A rotor, row by row in Fourier space

(a) A particle on a ring has H = (p − 1/4)² + V on 2π-periodic functions, with p = −i d/dθ and V = −6 cos θ − 2 cos 2θ. Enclose its lowest energy E₀.
(b) As in (a), with V = −10 cos θ − 2 cos 2θ.

Bounds are rounded outwards (lower ones down, upper ones up). Gaps and percentages come from the rounded numbers as printed.

(a) On e^(inθ), H has the diagonal dₙ = (n − 1/4)², with −3 at distance 1 and −1 at distance 2. For weights wₙ > 0, 2|ab| ≤ ta² + b²/t with t = wₘ/wₙ on each link shows that H ≥ E if (dₙ − E)wₙ ≥ Σ|Hₙₘ|wₘ, summed over m ≠ n, in every row. Start from w = 1 and raise the weights to the least integers that work.

For E = −6 the weights are 2, 3, 6, 8, 7, 4, 2 at n = −3, …, 3:
  n = −3: (265/16)·2 = 265/8 ≥ 3(1 + 3) + (1 + 6) = 19
  n = −2: (177/16)·3 = 531/16 ≥ 3(2 + 6) + (1 + 8) = 33
  n = −1: (121/16)·6 = 363/8 ≥ 3(3 + 8) + (2 + 7) = 42
  n = 0: (97/16)·8 = 97/2 ≥ 3(6 + 7) + (3 + 4) = 46
  n = 1: (105/16)·7 = 735/16 ≥ 3(8 + 4) + (6 + 2) = 44
  n = 2: (145/16)·4 = 145/4 ≥ 3(7 + 2) + (8 + 1) = 36
  n = 3: (217/16)·2 = 217/8 ≥ 3(4 + 1) + (7 + 1) = 23
Further out w = 1, the left side is at least 321/16 and the right at most 14. So E₀ ≥ −6.

For E = −28/5 the weights are 2, 7, 18, 38, 53, 47, 27, 11, 4 at n = −4, …, 4:
  n = −4: (1893/80)·2 = 1893/40 ≥ 3(1 + 7) + (1 + 18) = 43
  n = −3: (1293/80)·7 = 9051/80 ≥ 3(2 + 18) + (1 + 38) = 99
  n = −2: (853/80)·18 = 7677/40 ≥ 3(7 + 38) + (2 + 53) = 190
  n = −1: (573/80)·38 = 10887/40 ≥ 3(18 + 53) + (7 + 47) = 267
  n = 0: (453/80)·53 = 24009/80 ≥ 3(38 + 47) + (18 + 27) = 300
  n = 1: (493/80)·47 = 23171/80 ≥ 3(53 + 27) + (38 + 11) = 289
  n = 2: (693/80)·27 = 18711/80 ≥ 3(47 + 11) + (53 + 4) = 231
  n = 3: (1053/80)·11 = 11583/80 ≥ 3(27 + 4) + (47 + 1) = 141
  n = 4: (1573/80)·4 = 1573/20 ≥ 3(11 + 1) + (27 + 1) = 64
Further out w = 1, the left side is at least 2253/80 and the right at most 27. So E₀ ≥ −28/5 = −5.6.

The amplitudes 1, 4, 9, 13, 12, 7, 3, 1 from n = −3 give E₀ ≤ [169/16 + 81 + 2025/16 + 169/16 + 81 + 2401/16 + 1089/16 + 225/16 − 6(4 + 36 + 117 + 156 + 84 + 21 + 3) − 2(9 + 52 + 108 + 91 + 36 + 7)]/(1 + 16 + 81 + 169 + 144 + 49 + 9 + 1) = −20721/3760 < −5.510.

So −5.600 ≤ E₀ ≤ −5.510, a gap of 3.6% of the zero-point energy (2.47). Numerically (uncertified) E₀ ≈ −5.5311. On the same scale the lower bounds −6.000 and −5.600 miss it by 19% and 2.8%, and the upper by 0.85%.

(b) On e^(inθ), H has the diagonal dₙ = (n − 1/4)², with −5 at distance 1 and −1 at distance 2.

For E = −19/2 the weights are 3, 6, 10, 13, 12, 8, 4, 2 at n = −3, …, 4:
  n = −3: (321/16)·3 = 963/16 ≥ 5(1 + 6) + (1 + 10) = 46
  n = −2: (233/16)·6 = 699/8 ≥ 5(3 + 10) + (1 + 13) = 79
  n = −1: (177/16)·10 = 885/8 ≥ 5(6 + 13) + (3 + 12) = 110
  n = 0: (153/16)·13 = 1989/16 ≥ 5(10 + 12) + (6 + 8) = 124
  n = 1: (161/16)·12 = 483/4 ≥ 5(13 + 8) + (10 + 4) = 119
  n = 2: (201/16)·8 = 201/2 ≥ 5(12 + 4) + (13 + 2) = 95
  n = 3: (273/16)·4 = 273/4 ≥ 5(8 + 2) + (12 + 1) = 63
  n = 4: (377/16)·2 = 377/8 ≥ 5(4 + 1) + (8 + 1) = 34
Further out w = 1, the left side is at least 441/16 and the right at most 27. So E₀ ≥ −19/2 = −9.5.

For E = −37/4 the weights are 3, 8, 19, 36, 48, 44, 28, 13, 5, 2 at n = −4, …, 5:
  n = −4: (437/16)·3 = 1311/16 ≥ 5(1 + 8) + (1 + 19) = 65
  n = −3: (317/16)·8 = 317/2 ≥ 5(3 + 19) + (1 + 36) = 147
  n = −2: (229/16)·19 = 4351/16 ≥ 5(8 + 36) + (3 + 48) = 271
  n = −1: (173/16)·36 = 1557/4 ≥ 5(19 + 48) + (8 + 44) = 387
  n = 0: (149/16)·48 = 447 ≥ 5(36 + 44) + (19 + 28) = 447
  n = 1: (157/16)·44 = 1727/4 ≥ 5(48 + 28) + (36 + 13) = 429
  n = 2: (197/16)·28 = 1379/4 ≥ 5(44 + 13) + (48 + 5) = 338
  n = 3: (269/16)·13 = 3497/16 ≥ 5(28 + 5) + (44 + 2) = 211
  n = 4: (373/16)·5 = 1865/16 ≥ 5(13 + 2) + (28 + 1) = 104
  n = 5: (509/16)·2 = 509/8 ≥ 5(5 + 1) + (13 + 1) = 44
Further out w = 1, the left side is at least 589/16 and the right at most 29. So E₀ ≥ −37/4 = −9.25.

The amplitudes 1, 2, 5, 9, 12, 11, 7, 3, 1 from n = −4 give E₀ ≤ [289/16 + 169/4 + 2025/16 + 2025/16 + 9 + 1089/16 + 2401/16 + 1089/16 + 225/16 − 10(2 + 10 + 45 + 108 + 132 + 77 + 21 + 3) − 2(5 + 18 + 60 + 99 + 84 + 33 + 7)]/(1 + 4 + 25 + 81 + 144 + 121 + 49 + 9 + 1) = −63509/6960 < −9.124.

So −9.250 ≤ E₀ ≤ −9.124, a gap of 4.4% of the zero-point energy (2.85). Numerically (uncertified) E₀ ≈ −9.1492. On the same scale the lower bounds −9.500 and −9.250 miss it by 12% and 3.5%, and the upper by 0.88%.